25 free fermions in a polyomino of 15 squares

· A B C · ·
· D E F G H
I J K L M ·
· N O · · ·

A to O are unit squares. Spinless fermions fill the lowest 25 levels λₙ of the continuum −∇² in their union, which has hard walls. Bound each level and the total energy. Which level is sin πx sin πy?

Bounds are rounded outwards (lower ones down, upper ones up). Gaps and percentages come from the printed bounds.

With area 15, the Li–Yau bound on the sum is 2π×25²/15 ≥ 261.7. Cutting the region into rectangles, and freeing each side that isn't entirely wall, lowers every level. A rectangle's levels are π² times the sum of (half-waves/length)² along x and y:

piece | size | hard on | levels/π²
ABCDEFJKL | 3×3 | top | 0 + (1/6)² = 1/36; (1/3)² + (1/6)² = 5/36; 0 + (1/2)² = 1/4; (1/3)² + (1/2)² = 13/36; (2/3)² + (1/6)² = 17/36; 0 + (5/6)² = 25/36; (2/3)² + (1/2)² = 25/36; (1/3)² + (5/6)² = 29/36; 1 + (1/6)² = 37/36; (2/3)² + (5/6)² = 41/36; 1 + (1/2)² = 5/4; 0 + (7/6)² = 49/36; (1/3)² + (7/6)² = 53/36; 1 + (5/6)² = 61/36; (2/3)² + (7/6)² = 65/36; (4/3)² + (1/6)² = 65/36; (4/3)² + (1/2)² = 73/36; too high: 0 + (3/2)² = 9/4
GM | 1×2 | bottom, top | 0 + (1/2)² = 1/4; 0 + 1 = 1; 1 + (1/2)² = 5/4; 1 + 1 = 2; too high: 0 + (3/2)² = 9/4
H | 1×1 | right, bottom, top | (1/2)² + 1 = 5/4; too high: (3/2)² + 1 = 13/4
I | 1×1 | left, bottom, top | (1/2)² + 1 = 5/4; too high: (3/2)² + 1 = 13/4
NO | 2×1 | left, right, bottom | (1/2)² + (1/2)² = 1/2; 1 + (1/2)² = 5/4; too high: (1/2)² + (3/2)² = 5/2

Hard partitions raise every level:

piece | size | levels/π²
ABDEJKNO | 2×4 | (1/2)² + (1/4)² = 5/16; (1/2)² + (1/2)² = 1/2; (1/2)² + (3/4)² = 13/16; 1 + (1/4)² = 17/16; (1/2)² + 1 = 5/4; 1 + (1/2)² = 5/4; 1 + (3/4)² = 25/16; (1/2)² + (5/4)² = 29/16; 1 + 1 = 2; (3/2)² + (1/4)² = 37/16; (1/2)² + (3/2)² = 5/2; (3/2)² + (1/2)² = 5/2; 1 + (5/4)² = 41/16; (3/2)² + (3/4)² = 45/16; 1 + (3/2)² = 13/4; (3/2)² + 1 = 13/4; too high: (1/2)² + (7/4)² = 53/16
C, H, I | 1×1 | 1 + 1 = 2; too high: 1 + 2² = 5
FGLM | 2×2 | (1/2)² + (1/2)² = 1/2; (1/2)² + 1 = 5/4; 1 + (1/2)² = 5/4; 1 + 1 = 2; (1/2)² + (3/2)² = 5/2; (3/2)² + (1/2)² = 5/2; 1 + (3/2)² = 13/4; (3/2)² + 1 = 13/4; too high: (1/2)² + 2² = 17/4

Crouzeix–Raviart levels μₙ on triangles of diameter at most h give 1/λₙ ≤ 1/μₙ + (0.1893h)² (Liu). This proves λ₂₉ ≥ 31.1, which lets the Lehmann–Goerisch method turn 28 piecewise polynomial Ritz functions into lower bounds. Level by level, there are four lower bounds and two upper ones:

n | ≥ cut | ≥ enclosing 6×4 box | ≥ Liu | ≥ Lehmann | ≤ Ritz | ≤ partitioned
1 | 0.27 | 0.89 | 1.70 | 1.70769 | 1.70771 | 3.09
2 | 1.37 | 1.71 | 3.58 | 3.60681 | 3.60683 | 4.94
3 | 2.46 | 2.74 | 4.18 | 4.19927 | 4.19928 | 4.94
4 | 2.46 | 3.08 | 6.41 | 6.44712 | 6.44714 | 8.02
5 | 3.56 | 3.56 | 6.69 | 6.72405 | 6.72406 | 10.49
6 | 4.66 | 4.93 | 8.02 | 8.07750 | 8.07752 | 12.34
7 | 4.93 | 5.00 | 9.72 | 9.80264 | 9.80267 | 12.34
8 | 6.85 | 5.82 | 10.62 | 10.68108 | 10.68110 | 12.34
9 | 6.85 | 6.64 | 11.20 | 11.28566 | 11.28569 | 12.34
10 | 7.95 | 6.85 | 11.81 | 11.88952 | 11.88954 | 15.43
11 | 9.86 | 7.47 | 13.52 | 13.61369 | 13.61372 | 17.89
12 | 10.14 | 8.01 | 14.38 | 14.49459 | 14.49462 | 19.74
13 | 11.24 | 9.32 | 14.94 | 15.03407 | 15.03409 | 19.74
14 | 12.33 | 9.93 | 15.92 | 16.03611 | 16.03614 | 19.74
15 | 12.33 | 10.14 | 17.03 | 17.18233 | 17.18237 | 19.74
16 | 12.33 | 10.48 | 17.59 | 17.73639 | 17.73641 | 19.74
17 | 12.33 | 10.96 | 19.60 | 19.73920 | 19.73921 | 22.83
18 | 12.33 | 12.33 | 19.76 | 19.97099 | 19.97108 | 24.68
19 | 13.43 | 12.33 | 20.66 | 20.84131 | 20.84134 | 24.68
20 | 14.53 | 12.40 | 21.87 | 22.10571 | 22.10580 | 24.68
21 | 16.72 | 14.05 | 23.73 | 23.99916 | 23.99932 | 24.68
22 | 17.82 | 14.25 | 24.03 | 24.30729 | 24.30750 | 25.30
23 | 17.82 | 15.42 | 24.56 | 24.87019 | 24.87051 | 27.76
24 | 19.73 | 15.69 | 25.48 | 25.75353 | 25.75391 | 32.08
25 | 20.01 | 15.90 | 26.61 | 26.90096 | 26.90149 | 32.08

Below, bracketing sums the cut and partitioned columns, and the finer Liu row and the last row sum theirs. The other rows are separate runs. Rows with a polynomial degree use Lehmann–Goerisch and Ritz, on meshes that are plain or graded towards the re-entrant corners. Liu's totals are compared with the last upper bound.

method | size | total ≥ | total ≤ | gap/upper | time
bracketing | 5 and 5 pieces | 254 | 452 | 44% | –
Liu, h = 0.35 | 680 edges | 334.2 | – | 11% | 0.1 s
Liu, h = 0.088 | 11360 edges | 373.6 | – | 0.90% | 3.2 s
degree 2 | 201 functions | no bound, as Ritz value 28 is 31.64 | 391.9 | – | 30 ms
degree 3 | 481 functions | 373.7 | 378.0 | 1.1% | 90 ms
degree 3, graded | 991 functions | 375.6 | 377.5 | 0.50% | 0.2 s
degree 5, graded | 4301 functions | 377.0068 | 377.0091 | 0.00061% | 0.8 s

The function sin πx sin πy vanishes on every grid line, so 2π² = 19.739… is an exact level. Only the enclosure of λ₁₇ contains it, so it is that level, and simple. It has 15 nodal domains, where Courant's theorem allows 17.